Effective mass along ∇z from the ground state's density, in an orthorhombic lattice with space group Pca2₁

In the infinite continuum, H = −∇² + (∇²√ρ)/√ρ has ground state √ρ, where

ρ = 1 + 0.2 C₁ + 0.2 C₂ + 0.5 C₃ − 0.4 C₄
C₁ = cos y
C₂ = sin x sin y
C₃ = cos x sin y sin z
C₄ = sin 2z

The coordinates are the phases of the reciprocal basis vectors, in which ∇² = ∂x² + 0.75∂y² + 1.25∂z². For small k along ∇z the lowest band is φ|k|². Bound φ = m/m*, which is also a mean-field condensate's superfluid fraction at this density.

Bounds and percentage ranges are rounded outwards (lower limits down, upper ones up). Percentages come from the printed numbers.

For periodic u, the state √ρ exp(iκ(z + u)) has energy κ²J, where J = ⟨ρ|∇(z + u)|²⟩ is a mean over the cell. The best u is exact to order κ², so φ = min J/1.25. Subdividing the cell proves 0.12 ≤ ρ ≤ 1.88, so φ ≥ 0.12. By Cauchy–Schwarz, any conserved current also gives a lower bound. A uniform one gives φ ≥ 1/⟨1/ρ⟩ ≥ 0.80, and straight streamlines (Leggett) the mean of each line's harmonic mean, φ ≥ 0.86. At fixed z, ρ averages to 1 − 0.4 sin 2z, so the best u(z) gives the harmonic mean of that, φ ≤ 0.92.

Any u has a residual r = ∇·ρ∇(z + u), and correcting it would lower J by exactly ⟨r (−∇·ρ∇)⁻¹ r⟩. Replacing ρ there by its extremes puts the minimum between J − R/0.12 and J − R/1.88, where R = ⟨r (−∇²)⁻¹ r⟩. These 14 waves are needed, with −∇²f = tf:

wave | t | mean square
f₁ = cos x sin y cos z | 3 | 1/8
f₂ = cos 2z | 5 | 1/2
f₃ = cos x sin y sin z | 3 | 1/8
f₄ = sin 2z | 5 | 1/2
f₅ = sin 2x cos z | 5.25 | 1/4
f₆ = cos x sin 2y cos z | 5.25 | 1/8
f₇ = cos y cos 2z | 5.75 | 1/4
f₈ = sin x sin y cos 2z | 6.75 | 1/8
f₉ = cos 2y sin 2z | 8 | 1/4
f₁₀ = sin 2x cos 2y cos z | 8.25 | 1/8
f₁₁ = cos 2x sin 2z | 9 | 1/4
f₁₂ = cos 2x cos 2y sin 2z | 12 | 1/8
f₁₃ = cos x sin y sin 3z | 13 | 1/8
f₁₄ = sin 4z | 20 | 1/2

∇z·∇C₁ = 0, ∇z·∇C₂ = 0, ∇z·∇C₃ = 1.25 f₁ and ∇z·∇C₄ = 2.5 f₂. So u = 0 has r = 0.625 f₁ − f₂ and R = 0.625²×(1/8)/3 + 1²×(1/2)/5 ≈ 0.1163, giving 0.22 ≤ φ ≤ 0.96, which gains nothing from below. Next vary u in f₁ and f₂.

−∇·(C₁∇f₁) = (15/8) f₆
−∇·(C₂∇f₁) = (13/16) f₅ − (19/16) f₁₀
−∇·(C₃∇f₁) = (5/16) f₄ − (1/2) f₉ + (9/16) f₁₁ − (3/4) f₁₂
−∇·(C₄∇f₁) = (1/4) f₃ + (11/4) f₁₃
−∇·(C₁∇f₂) = 5 f₇
−∇·(C₂∇f₂) = 5 f₈
−∇·(C₃∇f₂) = −(5/4) f₃ + (15/4) f₁₃
−∇·(C₄∇f₂) = 5 f₁₄

With coefficients c₁ and c₂, J = 1.25 − 0.15625 c₁ + c₂ + 0.375 c₁² + 2.5 c₂². Near its minimum, u = 0.21 f₁ − 0.2 f₂ has J ≈ 1.1337 and
r = −0.005 f₁ − 0.104 f₃ − 0.0328125 f₄ − 0.034125 f₅ − 0.07875 f₆ + 0.2 f₇ + 0.2 f₈ + 0.0525 f₉ + 0.049875 f₁₀ − 0.0590625 f₁₁ + 0.07875 f₁₂ + 0.606 f₁₃ − 0.4 f₁₄.
Then R ≈ 0.01106 (its largest parts being 36% from f₁₄, 32% from f₁₃ and 16% from f₇), so 0.833 ≤ φ ≤ 0.903. The best u has the symmetry of ∇z·∇ρ, and all such waves up to a cutoff give:

symmetrized waves in u | J/1.25 ≤ | φ ≥ | φ ≤ | width/(1 − φ) | time
10 with t ≤ 5 | 0.907 | 0.835 | 0.903 | 65% | 12 ms
25 with t ≤ 8 | 0.905 | 0.848 | 0.901 | 50% | 1 ms
58 with t ≤ 14.75 | 0.901 | 0.865 | 0.899 | 32% | 15 ms
134 with t ≤ 24 | 0.8961 | 0.8897 | 0.8957 | 5.7% | 15 ms
297 with t ≤ 42 | 0.8955 | 0.8926 | 0.8953 | 2.6% | 11 ms
403 with t ≤ 51.75 | 0.89506 | 0.89416 | 0.89500 | 0.80% | 22 ms

So 1.1173 ≤ m*/m ≤ 1.1184. The table's percentages take 1 − φ as 0.105. Second order in ρ − 1 gives 1 − 0.1163/1.25, which is provably too high, by 11% to 13% of 1 − φ. Along ∇x, φ lies in [0.982, 0.983], so that direction is lighter. Along ∇y, φ lies in [0.965, 0.966], so that direction is lighter.

Changing the modulation gives:

ρ | second order | certified φ
1 + 0.1 C₁ + 0.1 C₂ + 0.25 C₃ − 0.2 C₄ | 0.977 | [0.976, 0.977]
1 + 0.2 C₂ + 0.5 C₃ − 0.4 C₄ | 0.907 | [0.897, 0.898]
1 + 0.2 C₁ + 0.5 C₃ − 0.4 C₄ | 0.907 | [0.895, 0.897]
1 + 0.2 C₁ + 0.2 C₂ − 0.4 C₄ | 0.920 | [0.913, 0.914]
1 + 0.2 C₁ + 0.2 C₂ + 0.5 C₃ | 0.987 | [0.986, 0.987]